Exactly solvable pieces for the spin-1 Heisenberg model on the floret pentagonal lattice, J = (1, 3/4, 1)

Spins 1 sit on the infinite floret pentagonal lattice (the dual of the tiling 3⁴.6). Its 2D cell has nine sites (A, B1 to B6, C1, C2), and B2(0,−1) is B2 shifted by (0,−1) cells. Each cell's 15 bonds form three symmetry classes:
class 1, J₁ = 1: A–B1, A–B2(0,−1), A–B3, A–B4, A–B5(1,0), A–B6 (making six-arm stars)
class 2, J₂ = 3/4: B1–B2, B3–B4(−1,−1), B5–B6 (making dimers)
class 3, J₃ = 1: B1–C1, B2–C2, B3–C1(0,−1), B4–C2, B5–C1, B6–C2(−1,−1) (making three-arm stars)
H = Σ J Sᵢ·Sⱼ counts each bond once, with ħ = 1. Bound the ground-state energy per site, e.

Decimal bounds are rounded outwards (lower ones down, upper ones up). Gaps and percentages come from the printed numbers.

Let cₖ be the mean of ⟨S·S⟩ over class k. The classes have 2/3, 1/3 and 2/3 bonds per site, so e = (2/3)c₁ + (1/4)c₂ + (2/3)c₃. An operator inequality on a small piece, averaged over its symmetry copies, constrains c₁, c₂ and c₃ in any state. Minimizing e under such constraints gives a lower bound. A piece's sites are numbered as listed, and a sum of spins shares its letter with its quantum number.

Single bonds allow −2 ≤ c₁, c₂, c₃ ≤ 1, so e ≥ −19/6, with the optimum c = (−2, −2, −2).

Stars.
(a) On the three-arm star {C1, B1, B5, B3(0,1)}, K = S₂+S₃+S₄ and T = S₁+K give S₁·K = (1/2)T(T+1) − (1/2)K(K+1) − 1, with minimum −4 at (K, T) = (3, 2) (next −3 at (2, 1), then −2 at (1, 0)). Its three bonds of class 3 give 3c₃ ≥ −4, which the last optimum's −6 violates.
(b) The three-arm star {B1, A, B2, C1} has the levels of (a). Its bonds 1–2 (class 1), 1–3 (class 2) and 1–4 (class 3) give c₁ + c₂ + c₃ ≥ −4, which the last optimum's −6 violates.
(c) On the six-arm star {A, B1, B3, B4, B6, B2(0,−1), B5(1,0)}, K = S₂+…+S₇ and T = S₁+K give S₁·K = (1/2)T(T+1) − (1/2)K(K+1) − 1, with minimum −7 at (K, T) = (6, 5) (next −6 at (5, 4), then −5 at (4, 3)). Its six bonds of class 1 give 6c₁ ≥ −7, which the last optimum's −12 violates.
By (a), (b) and (c), e = (5/36)(3c₃) + (1/4)(c₁ + c₂ + c₃) + (5/72)(6c₁) ≥ −5/9 − 1 − 35/72 = −49/24, now at c = (−7/6, −3/2, −4/3).

Trial states give upper bounds.
Point the spins in a plane, with A at 0°, B1 at 135°, B2 at 225°, B3 at 135°, B4 at 225°, B5 at 135°, B6 at 225°, C1 at 315°, C2 at 45° in every cell. Then c₁ = cos 135°, c₂ = cos 90° and c₃ = cos 180°, so e ≤ −1.1380.
Put B1, B2, B3, B4, B5 and B6 down and A, C1 and C2 up in every cell. Then 6 of 6, 0 of 3 and 6 of 6 bonds are antiparallel, so c = (−1, 1, −1) and e ≤ −13/12 < −1.0833.
On each antiparallel bond, with i up and j down, now apply exp(−2iθ SˣᵢSʸⱼ), and write s = sin θ, u = cos θ. These gates commute, and a partner of spin S shortens a site's mean spin by u^(2S). Summing 2S over a site's partners gives m = 12 (A), 4 (B1, B2, B3, B4, B5, B6) and 6 (C1, C2). With g = uᵐ⁻¹, a gated bond's ⟨S·S⟩ is multiplied by gᵢgⱼ + s(gᵢ + gⱼ), and any other's by u^(2S) for each partner that its ends don't share:
  c₁ = −u¹⁴ − su³ − su¹¹
  c₂ = u⁸
  c₃ = −u⁸ − su³ − su⁵
At s = 0.19, c ≈ (−1.1081, 0.8632, −1.2164) and e ≤ −1.3338.
Or isolate the three-arm star {A, B3, B6, B5(1,0)}, the bond {B1, C1} and the two-arm star {C2, B2, B4}, repeated in every cell. Rotation-averaged ground states make all other bonds vanish. On {A, B3, B6, B5(1,0)}, the levels are those of (a). On {C2, B2, B4}, K = S₂+S₃ and T = S₁+K give S₁·K = (1/2)T(T+1) − (1/2)K(K+1) − 1, with minimum −3 at (K, T) = (2, 1). So e ≤ (−4 − 2 − 3)/9 = −1.

Each row keeps the pieces above it, except in the last column. Gaps run from the exact fractions above to the −1.3338 of the gated state, relative to its magnitude.
pieces added | inequalities kept for these pieces (the strongest for each left side) | e ≥ | gap | e ≥ from these and single bonds
single bonds | 6 | −3.1667 | 137% | −3.1667
stars | 6 | −2.0417 | 53% | −2.0417
Of the inequalities kept in all rows together, three aren't printed above, as no bound in the table needs them.

So −2.0417 ≤ e ≤ −1.3338. The gated state leaves slack 0.3508 in (a), 2.5387 in (b) and 0.3514 in (c). Multiplied by 5/36, 1/4 and 5/72, that is 7%, 90% and 3% of the gap of 0.7079. With e ≤ −1.3338, the inequalities above force −1.167 ≤ c₁ ≤ 0.083; −1.334 ≤ c₃ ≤ −0.084.